Anticommuting sets for the transverse-field Ising model on an infinite decorated chain of four sites per cell

Each site has a spin ½ with Pauli matrices X, Y, Z, and a string is a product of these. H is the sum of h over all shifts of the site numbers by multiples of 4. Enclose the ground-state energy per cell, e₀, for
  (a) h = −4Z₁Z₄ − 2Z₂Z₃ − 2Z₂Z₇ − 4Z₃Z₄ − 4Z₃Z₅ − 2Z₄Z₅ − 3X₁ − 3X₂ − X₃ − 5X₄
  (b) h = Z₁Z₄ + Z₂Z₃ + Z₂Z₇ + Z₃Z₄ + Z₃Z₅ + Z₄Z₅ − 4X₁ − X₂ − X₃ − X₄
  (c) h = −3Z₁Z₄ − 3Z₂Z₃ − 3Z₂Z₇ − 3Z₃Z₄ − 3Z₃Z₅ − 3Z₄Z₅ − 2X₁ − 2X₂ − 2X₃ − 2X₄

Bounds are rounded outwards (lower ones down, upper ones up). Percentages come from the rounded numbers as printed.

(a) Giving each term its own lowest eigenvalue, e₀ ≥ −30. After averaging the state over shifts, a string and its shifts have the same mean. These terms anticommute:
  Z₁Z₄ with X₁, X₄
  Z₂Z₃ with X₂, X₃
  Z₂Z₇ with X₂, X₇
  Z₃Z₄ with X₃, X₄
  Z₃Z₅ with X₃, X₅
  Z₄Z₅ with X₄, X₅
A sum Σ aP of mutually anticommuting strings squares to Σ a², so it is at least −√(Σ a²). Splitting the terms into such groups,
  −3X₁ − 4Z₁Z₄ ≥ −√(9 + 16) = −5
  −3X₂ − 2Z₂Z₃ ≥ −√(9 + 4) = −√13
  −X₃ − 4Z₃Z₅ ≥ −√(1 + 16) = −√17
  −5X₄ − 4Z₃Z₄ ≥ −√(25 + 16) = −√41
  −2Z₄Z₅ − 2Z₂Z₇ ≥ −4 (term by term)
and e₀ ≥ −9 − √13 − √17 − √41 ≥ −23.1318.

Putting a = ⟨P⟩ gives Σ⟨P⟩² ≤ 1 on any such set. These inequalities can be added with weights, even where the sets overlap. The weighted sets
  1 × {Z₂Z₃, X₂}
  1 × {Z₁Z₄, X₁}
  1 × {Z₁Z₄, X₄}
  2 × {Z₃Z₄, X₄}
  1 × {Z₃Z₅, X₃}
  1 × {Z₃Z₅, X₅}
  1 × {Z₄Z₅, X₄}
  1 × {Z₂Z₇, X₂}
add up to 2⟨Z₁Z₄⟩² + ⟨Z₂Z₃⟩² + ⟨Z₂Z₇⟩² + 2⟨Z₃Z₄⟩² + 2⟨Z₃Z₅⟩² + ⟨Z₄Z₅⟩² + 2⟨X₁⟩² + 2⟨X₂⟩² + ⟨X₃⟩² + 4⟨X₄⟩² ≤ 9. By Cauchy–Schwarz, with each squared coupling divided by its coefficient in that sum,
  ⟨h⟩² ≤ 9·(16/2 + 4 + 4 + 16/2 + 16/2 + 4 + 9/2 + 9/2 + 1 + 25/4) = 1881/4,
so e₀ ≥ −3√209/2 ≥ −21.6853.

For an upper bound, take these blocks side by side (unnormalized, with Z = 1 on ↑), repeated every four sites:
  |↑⟩ + 3|↓⟩ on site 2, with ⟨X₂⟩ = 3/5, ⟨Z₂⟩ = −4/5
  |↓↑⟩ + 6|↓↓⟩ on sites 3 and 5, with ⟨X₃⟩ = 0, ⟨Z₃⟩ = −1, ⟨X₅⟩ = 12/37, ⟨Z₅⟩ = −35/37, ⟨Z₃Z₅⟩ = 35/37
  |↑⟩ + 4|↓⟩ on site 4, with ⟨X₄⟩ = 8/17, ⟨Z₄⟩ = −15/17
A term's mean is the product of its parts' means in the blocks. This gives ⟨h⟩ = −4·(−35/37)·(−15/17) − 2·(−4/5)·(−1) − 2·(−4/5)·(−1) − 4·(−1)·(−15/17) − 4·(35/37) − 2·(−15/17)·(−35/37) − 3·(12/37) − 3·(3/5) − 5·(8/17) = −351/17 ≤ −20.6470.

Hence −21.6853 ≤ e₀ ≤ −20.6470, a gap of 5.0% of the trial energy's depth below the spectrum's mean (at 0). A ring of 12 sites gives −20.715 (uncertified).

(b) Term by term, e₀ ≥ −13. Grouping the terms,
  −4X₁ + Z₁Z₄ ≥ −√(16 + 1) = −√17
  −X₂ + Z₂Z₃ ≥ −√(1 + 1) = −√2
  −X₃ + Z₃Z₄ ≥ −√(1 + 1) = −√2
  −X₄ + Z₄Z₅ ≥ −√(1 + 1) = −√2
  Z₃Z₅ + Z₂Z₇ ≥ −2 (term by term)
and e₀ ≥ −2 − 3√2 − √17 ≥ −10.3658.

The weighted sets
  4 × {Z₂Z₃, X₂}
  5 × {Z₁Z₄, X₁}
  4 × {Z₃Z₄, X₄}
  5 × {Z₃Z₅, X₅}
  5 × {Z₄Z₅, X₅}
  4 × {Z₂Z₇, X₇}
add up to 5⟨Z₁Z₄⟩² + 4⟨Z₂Z₃⟩² + 4⟨Z₂Z₇⟩² + 4⟨Z₃Z₄⟩² + 5⟨Z₃Z₅⟩² + 5⟨Z₄Z₅⟩² + 15⟨X₁⟩² + 4⟨X₂⟩² + 4⟨X₃⟩² + 4⟨X₄⟩² ≤ 27. By Cauchy–Schwarz,
  ⟨h⟩² ≤ 27·(1/5 + 1/4 + 1/4 + 1/4 + 1/5 + 1/5 + 16/15 + 1/4 + 1/4 + 1/4) = 171/2,
so e₀ ≥ −3√38/2 ≥ −9.2467.

For an upper bound, take these blocks side by side, repeated every four sites:
  |↑⟩ + 4|↓⟩ on site 2, with ⟨X₂⟩ = 8/17, ⟨Z₂⟩ = −15/17
  2|↑↑↑⟩ + 3|↑↑↓⟩ + 7|↑↓↑⟩ + 6|↑↓↓⟩ + |↓↑↑⟩ + |↓↑↓⟩ + 2|↓↓↑⟩ + |↓↓↓⟩ on sites 3, 4 and 5, with ⟨X₃⟩ = 10/21, ⟨Z₃⟩ = 13/15, ⟨X₄⟩ = 2/3, ⟨Z₄⟩ = −5/7, ⟨X₅⟩ = 34/35, ⟨Z₅⟩ = 11/105, ⟨Z₃Z₄⟩ = −23/35, ⟨Z₃Z₅⟩ = 1/21, ⟨Z₄Z₅⟩ = −1/5
This gives ⟨h⟩ = (11/105)·(−5/7) + (−15/17)·(13/15) + (−15/17)·(13/15) − 23/35 + 1/21 − 1/5 − 4·(34/35) − 8/17 − 10/21 − 2/3 = −5816/735 ≤ −7.9129.

Hence −9.2467 ≤ e₀ ≤ −7.9129, a gap of 17% of the trial energy's depth below the spectrum's mean (at 0). A ring of 12 sites gives −8.053.

(c) Term by term, e₀ ≥ −26. Grouping the terms,
  −2X₁ − 3Z₁Z₄ ≥ −√(4 + 9) = −√13
  −2X₂ − 3Z₂Z₃ ≥ −√(4 + 9) = −√13
  −2X₃ − 3Z₃Z₄ ≥ −√(4 + 9) = −√13
  −2X₄ − 3Z₄Z₅ ≥ −√(4 + 9) = −√13
  −3Z₃Z₅ − 3Z₂Z₇ ≥ −6 (term by term)
and e₀ ≥ −6 − 4√13 ≥ −20.4223.

The weighted sets
  2 × {Z₂Z₃, X₂}
  2 × {Z₁Z₄, X₁}
  1 × {Z₃Z₄, X₃}
  1 × {Z₃Z₄, X₄}
  1 × {Z₃Z₅, X₃}
  1 × {Z₃Z₅, X₅}
  2 × {Z₄Z₅, X₄}
  1 × {Z₂Z₇, X₂}
  1 × {Z₂Z₇, X₇}
add up to 2⟨Z₁Z₄⟩² + 2⟨Z₂Z₃⟩² + 2⟨Z₂Z₇⟩² + 2⟨Z₃Z₄⟩² + 2⟨Z₃Z₅⟩² + 2⟨Z₄Z₅⟩² + 3⟨X₁⟩² + 3⟨X₂⟩² + 3⟨X₃⟩² + 3⟨X₄⟩² ≤ 12. By Cauchy–Schwarz,
  ⟨h⟩² ≤ 12·(9/2 + 9/2 + 9/2 + 9/2 + 9/2 + 9/2 + 4/3 + 4/3 + 4/3 + 4/3) = 388,
so e₀ ≥ −2√97 ≥ −19.6978.

For an upper bound, take these blocks side by side, repeated every four sites:
  |↑⟩ + 6|↓⟩ on site 2, with ⟨X₂⟩ = 12/37, ⟨Z₂⟩ = −35/37
  |↑↓⟩ + |↓↑⟩ + 7|↓↓⟩ on sites 3 and 5, with ⟨X₃⟩ = ⟨X₅⟩ = 14/51, ⟨Z₃⟩ = ⟨Z₅⟩ = −49/51, ⟨Z₃Z₅⟩ = 47/51
  |↑⟩ + 7|↓⟩ on site 4, with ⟨X₄⟩ = 7/25, ⟨Z₄⟩ = −24/25
This gives ⟨h⟩ = −3·(−49/51)·(−24/25) − 3·(−35/37)·(−49/51) − 3·(−35/37)·(−49/51) − 3·(−49/51)·(−24/25) − 3·(47/51) − 3·(−24/25)·(−49/51) − 2·(14/51) − 2·(12/37) − 2·(14/51) − 2·(7/25) ≤ −18.8256.

Hence −19.6978 ≤ e₀ ≤ −18.8256, a gap of 4.6% of the trial energy's depth below the spectrum's mean (at 0). A ring of 12 sites gives −18.944.